Slicing a valley into transverse oscillators

(a) A particle in two dimensions has H = −∇² + V with V = (x⁴/2 + 3)²y² (ħ²/2m = 1). E₀ is its lowest energy. Bound E₀ from below by solving for y at fixed x, and from above by a trial state.
(b) As in (a), with V = (2x⁴ + 3)²y².
(c) As in (a), with V = (4x⁴ + 3)²y².

Bounds are rounded outwards (lower ones down, upper ones up). Gaps and percentages come from the rounded numbers as printed.

(a) At fixed x the y oscillator has energy at least x⁴/2 + 3. So E₀ is at least the lowest level of a particle on the line, for which now V = x⁴/2 + 3. That confines, though the valley's floor is flat. Its ground state is even, so work on x > 0. For real W(x), integrating ‖ψ′ + Wψ‖² by parts gives H = A†A + U, with A = d/dx + W and U = V + W′ − W² (W(0) = 0 leaves no boundary term). As A†A ≥ 0, E₀ ≥ inf U, and a number lies under U if the difference can be written with no negative term.

With W = ax, U = x⁴/2 − a²x² + a + 3, and inf U is largest near a = 0.793. For W = 2x/3,
  W′ = 2/3 and W² = 4x²/9
  U = x⁴/2 − 4x²/9 + 11/3
  U − 289/81 = x⁴/2 − 4x²/9 + 8/81 = (1/2)(x² − 4/9)² ≥ 0
so E₀ ≥ 289/81 > 3.567.

With W = bx² + ax, U = (1/2 − b²)x⁴ − 2abx³ − a²x² + 2bx + a + 3, and inf U is largest near a = 0.750 and b = 0.250. For W = x²/4 + 3x/4,
  W′ = x/2 + 3/4 and W² = x⁴/16 + 3x³/8 + 9x²/16
  U = 7x⁴/16 − 3x³/8 − 9x²/16 + x/2 + 15/4
  U − 15/4 = 7x⁴/16 − 3x³/8 − 9x²/16 + x/2 = x(x − 1)²(7x/16 + 1/2) ≥ 0
so E₀ ≥ 15/4 = 3.75.

Upper bound, in the plane. Under ψ², let x and y be independent Gaussians with variances α and β, and means 0. The Gaussian has ⟨H⟩ = 1/(4α) + 1/(4β) + β(105α⁴/4 + 9α² + 9), and α = 1/3 and β = 1/6 give E₀ ≤ 3/4 + 3/2 + 1115/648 = 2573/648 < 3.971.

So 3.750 ≤ E₀ ≤ 3.971, a gap of 5.7% of the zero-point energy. Numerically (uncertified) E₀ ≈ 3.8565. On the same scale the lower bounds 3.567 and 3.750 miss it by 7.5% and 2.8%, and the upper by 3.0%. The problem on the line has its level near 3.8416, so slicing causes 14% of the best lower bound's miss.

(b) At fixed x the y oscillator has energy at least 2x⁴ + 3. So E₀ is at least the lowest level of a particle on the line, for which now V = 2x⁴ + 3. That confines, though the valley's floor is flat.

With W = ax, U = 2x⁴ − a²x² + a + 3, and inf U is largest near a = 1.26. For W = 4x/3,
  W′ = 4/3 and W² = 16x²/9
  U = 2x⁴ − 16x²/9 + 13/3
  U − 319/81 = 2x⁴ − 16x²/9 + 32/81 = 2(x² − 4/9)² ≥ 0
so E₀ ≥ 319/81 > 3.93.

With W = bx² + ax, U = (2 − b²)x⁴ − 2abx³ − a²x² + 2bx + a + 3, and inf U is largest near a = 1.19 and b = 0.500. For W = 2x²/5 + 6x/5,
  W′ = 4x/5 + 6/5 and W² = 4x⁴/25 + 24x³/25 + 36x²/25
  U = 46x⁴/25 − 24x³/25 − 36x²/25 + 4x/5 + 21/5
  U − 663/160 = x(x − 3/4)²(46x/25 + 9/5) + (9/40)(x − 1/2)² + x/80 ≥ 0
so E₀ ≥ 663/160 > 4.14.

Upper bound, in the plane. The Gaussian has ⟨H⟩ = 1/(4α) + 1/(4β) + β(420α⁴ + 36α² + 9), and α = 1/5 and β = 3/20 give E₀ ≤ 5/4 + 5/3 + 4167/2500 = 8594/1875 < 4.59.

So 4.14 ≤ E₀ ≤ 4.59, a gap of 10% of the zero-point energy. Numerically (uncertified) E₀ ≈ 4.376. On the same scale the lower bounds 3.93 and 4.14 miss it by 10% and 5.4%, and the upper by 4.9%. The problem on the line has its level near 4.336, so slicing causes 17% of the best lower bound's miss.

(c) At fixed x the y oscillator has energy at least 4x⁴ + 3. So E₀ is at least the lowest level of a particle on the line, for which now V = 4x⁴ + 3. That confines, though the valley's floor is flat.

With W = ax, U = 4x⁴ − a²x² + a + 3, and inf U is largest near a = 1.59. For W = 3x/2,
  W′ = 3/2 and W² = 9x²/4
  U = 4x⁴ − 9x²/4 + 9/2
  U − 25/6 = 4x⁴ − 9x²/4 + 1/3 = 4(x² − 9/32)² + 13/768 ≥ 0
so E₀ ≥ 25/6 > 4.16.

With W = bx² + ax, U = (4 − b²)x⁴ − 2abx³ − a²x² + 2bx + a + 3, and inf U is largest near a = 1.50 and b = 0.707. For W = 3x²/4 + 3x/2,
  W′ = 3x/2 + 3/2 and W² = 9x⁴/16 + 9x³/4 + 9x²/4
  U = 55x⁴/16 − 9x³/4 − 9x²/4 + 3x/2 + 9/2
  U − 67/15 = 55x⁴/16 − 9x³/4 − 9x²/4 + 3x/2 + 1/30 = x(x − 3/4)²(55x/16 + 93/32) + (45/256)(x − 23/60)² + 461/61440 ≥ 0
so E₀ ≥ 67/15 > 4.46.

Upper bound, in the plane. The Gaussian has ⟨H⟩ = 1/(4α) + 1/(4β) + β(1680α⁴ + 72α² + 9), and α = 1/6 and β = 1/6 give E₀ ≤ 3/2 + 3/2 + 166/81 = 409/81 < 5.05.

So 4.46 ≤ E₀ ≤ 5.05, a gap of 12% of the zero-point energy. Numerically (uncertified) E₀ ≈ 4.747. On the same scale the lower bounds 4.16 and 4.46 miss it by 12% and 6.0%, and the upper by 6.4%. The problem on the line has its level near 4.683, so slicing causes 22% of the best lower bound's miss.